Moment hierarchy for the transverse-field Ising ferromagnet on the rhombus-decorated simple cubic lattice, h = 1.5

Spins 1/2 with Pauli matrices X, Y, Z sit on the infinite simple cubic lattice with every bond replaced by two paths of two bonds. Its 3D cell has seven sites (A, B1 to B6), and B1(0,1,0) is B1 shifted by (0,1,0) cells. Each cell's twelve bonds are equivalent, with J = −1: A–B1, A–B1(0,1,0), A–B2, A–B2(0,0,−1), A–B3, A–B3(−1,0,0), A–B4, A–B4(0,−1,0), A–B5, A–B5(0,0,1), A–B6, A–B6(1,0,0).
H = Σ J ZᵢZⱼ − h Σ Xᵢ counts each bond once, with h = 1.5. Bound the ground-state energy per site, e.

Bounds and proved ranges are rounded outwards (lower ends down, upper ends up). Gaps and percentages come from the printed numbers.

Let z be the mean of ⟨ZZ⟩ over the bonds and x(A), x(B) those of ⟨X⟩ over each letter's sites. Then e = −(12/7)z − (3/14)x(A) − (9/7)x(B). Squares give a first bound. Products are symmetrized, so that anticommuting strings cancel, and a string outside H is bounded by ±1.
Call A site 0 and B1, B2, B3, B4, B5, B6, B1(0,1,0), B2(0,0,−1), B3(−1,0,0), B4(0,−1,0), B5(0,0,1), B6(1,0,0) sites 1 to 12, with T₁ = Z₀Z₁+Z₀Z₂+Z₀Z₃+Z₀Z₄+Z₀Z₅+Z₀Z₆+Z₀Z₇+Z₀Z₈+Z₀Z₉+Z₀Z₁₀+Z₀Z₁₁+Z₀Z₁₂ and T₂ = X₀. For V = −1.52 + 0.1 T₁ + T₂,
  0 ≤ V² = 2.3104 − 0.304 T₁ − 3.04 T₂ + 0.01 T₁² + 0.2 T₁T₂ + T₂².
On average T₁ = 12z, T₂ = x(A), T₁² ≤ 144, T₁T₂ = 0 and T₂² = 1, so −3.648 z − 3.04 x(A) ≥ −4.7504.
Call B1 site 0 and A, A(0,−1,0) sites 1 to 2, with T₁ = Z₀Z₁+Z₀Z₂ and T₂ = X₀. For V = −1.52 + 0.57 T₁ + T₂,
  0 ≤ V² = 2.3104 − 1.7328 T₁ − 3.04 T₂ + 0.3249 T₁² + 1.14 T₁T₂ + T₂².
On average T₁ = 2z, T₂ = x(B), T₁² ≤ 4, T₁T₂ = 0 and T₂² = 1, so −3.4656 z − 3.04 x(B) ≥ −4.61.
Multiplying by 0.06814 and 0.4229 and adding gives e ≥ −2.27327 + R, with the remainder R = −0.00011 z − 0.00715 x(A) − 0.0001 x(B) (rounded away from zero). Since z ≤ 1, x(A) ≤ 1 and x(B) ≤ 1, R ≥ −0.00736. So e ≥ −2.2807.

Any state bounds e from above. These repeat a unit along the given cell vectors, perhaps with commuting or disjoint gates on top, so that interval arithmetic can evaluate them on the infinite lattice.
optimized unit | repeated by | e ≤
seven unentangled spins | (1,0,0) (0,1,0) (0,0,1) | −2.1595
seven spins with 12 commuting gates exp(−iθSᶻSᶻ), one a bond, in local axes | (1,0,0) (0,1,0) (0,0,1) | −2.1602
one 14-site cluster | (1,0,0) (0,1,1) (0,1,−1) | −2.1599
one 14-site cluster joined by two 4-site gates | (1,1,0) (1,0,1) (0,1,1) | −2.1601

The matrix ⟨P†Q⟩ over any list of operators is positive semidefinite in every state. A ground state averaged over symmetries keeps its energy, so entries can be equated under translations and 96 point operations, and many vanish or coincide by spin symmetries and time reversal. Optimizing over the remaining entries, or moments, is a semidefinite program, whose dual certificate is verified in interval arithmetic. Lists are centred on A and B1, with 1 included, and reach is the sum of an operator's sites' distances from the centre, in bonds. For example, with A, B1, B2, B3 as sites 0 to 3, the matrix's real part includes
P \ Q | Z₀ | Z₁ | Z₂ | Z₃ | iY₀
Z₀ | 1 | z | z | z | x(A)
Z₁ | z | 1 | ⟨Z₁Z₂⟩ | ⟨Z₁Z₂⟩ | 0
Z₂ | z | ⟨Z₁Z₂⟩ | 1 | ⟨Z₁Z₂⟩ | 0
Z₃ | z | ⟨Z₁Z₂⟩ | ⟨Z₁Z₂⟩ | 1 | 0
iY₀ | x(A) | 0 | 0 | 0 | 1

rung | operators added (how many at each centre) | moments | e ≥ | relative gap to −2.1602 | uncertified z, x(A), x(B) | seconds
1 | X, Y, Z to reach 1 (39+9); H's own bond strings to reach 1 (12+2) | 29 | −2.1911 | 1.4% | 0.77, 0.31, 0.63 | <0.1
2 | X, Y, Z to reach 3 (237+102); H's own bond strings to reach 5 (84+44) | 273 | −2.1713 | 0.51% | 0.78, 0.23, 0.61 | 0.7
3 | other Pauli strings on bonds to reach 3 (192+192) | 844 | −2.1611 | 0.042% | 0.78, 0.17, 0.61 | 3
4 | X, Y, Z to reach 4 (291+378); H's own bond strings to reach 9 (300+228) | 1561 | −2.1610 | 0.037% | 0.78, 0.17, 0.61 | 25

Starting from rung 3's −2.1611, each group of operators is either dropped or extended by one shell, and the extensions' gains were used to choose rung 4:
operators | e ≥ if dropped | next reach (how many) | moments | e ≥ if extended
X, Y, Z | −2.1622 | 4 (291+378) | 1152 | −2.1610
H's own bond strings | −2.1614 | 7 (144+144) | 1006 | −2.1611
other Pauli strings on bonds | −2.1713 | not run | – | –

Rung 4 raises the −2.2807 worked out above to −2.1610, with a separate certificate that isn't printed. So −2.1610 ≤ e ≤ −2.1602. Quantum Monte Carlo on 1512 sites at temperature 1/10 gives an uncertified −2.1608 ± 0.0005. Minimizing and maximizing a mean under rung 3 and e ≤ −2.1602 bounds it too.
symmetry-averaged mean | rung 4, uncertified | best trial state | proved range
z | 0.784 | 0.785 | 0.765 to 0.802
x(A) | 0.168 | 0.162 | 0.133 to 0.205
x(B) | 0.607 | 0.606 | 0.584 to 0.630
ZZ on A–A(1,0,0) (2 steps) | 0.970 | not run | 0.955 to 0.982
ZZ on A–B1(1,0,0) (3 steps) | 0.782 | not run | 0.763 to 0.801
ZZ on A–B1(0,−1,0) (3 steps) | 0.782 | not run | 0.762 to 0.801
ZZ on A–A(1,1,0) (4 steps) | 0.970 | not run | not run
ZZ on A–A(2,0,0) (4 steps) | 0.970 | not run | not run

At other values of h, rung 3 and a state with commuting gates, its repeating unit and angles chosen afresh for each row, give these bounds, beside the rung's uncertified means:
h | e ≥ | e ≤ | relative gap | z | x(A) | x(B) | ZZ on A–A(1,0,0)
0 | −1.7143 | −1.7142 | 0.0058% | 1.00 | 0.00 | 0.00 | 1.00
0.5 | −1.7686 | −1.7685 | 0.0057% | 0.97 | 0.04 | 0.24 | 1.00
1 | −1.9236 | −1.9234 | 0.010% | 0.89 | 0.10 | 0.45 | 0.99
2 | −2.4631 | −2.4603 | 0.11% | 0.67 | 0.27 | 0.72 | 0.92
2.5 | −2.8170 | −2.8099 | 0.25% | 0.54 | 0.40 | 0.81 | 0.82
3.5 | −3.6515 | −3.6316 | 0.55% | 0.28 | 0.73 | 0.94 | 0.39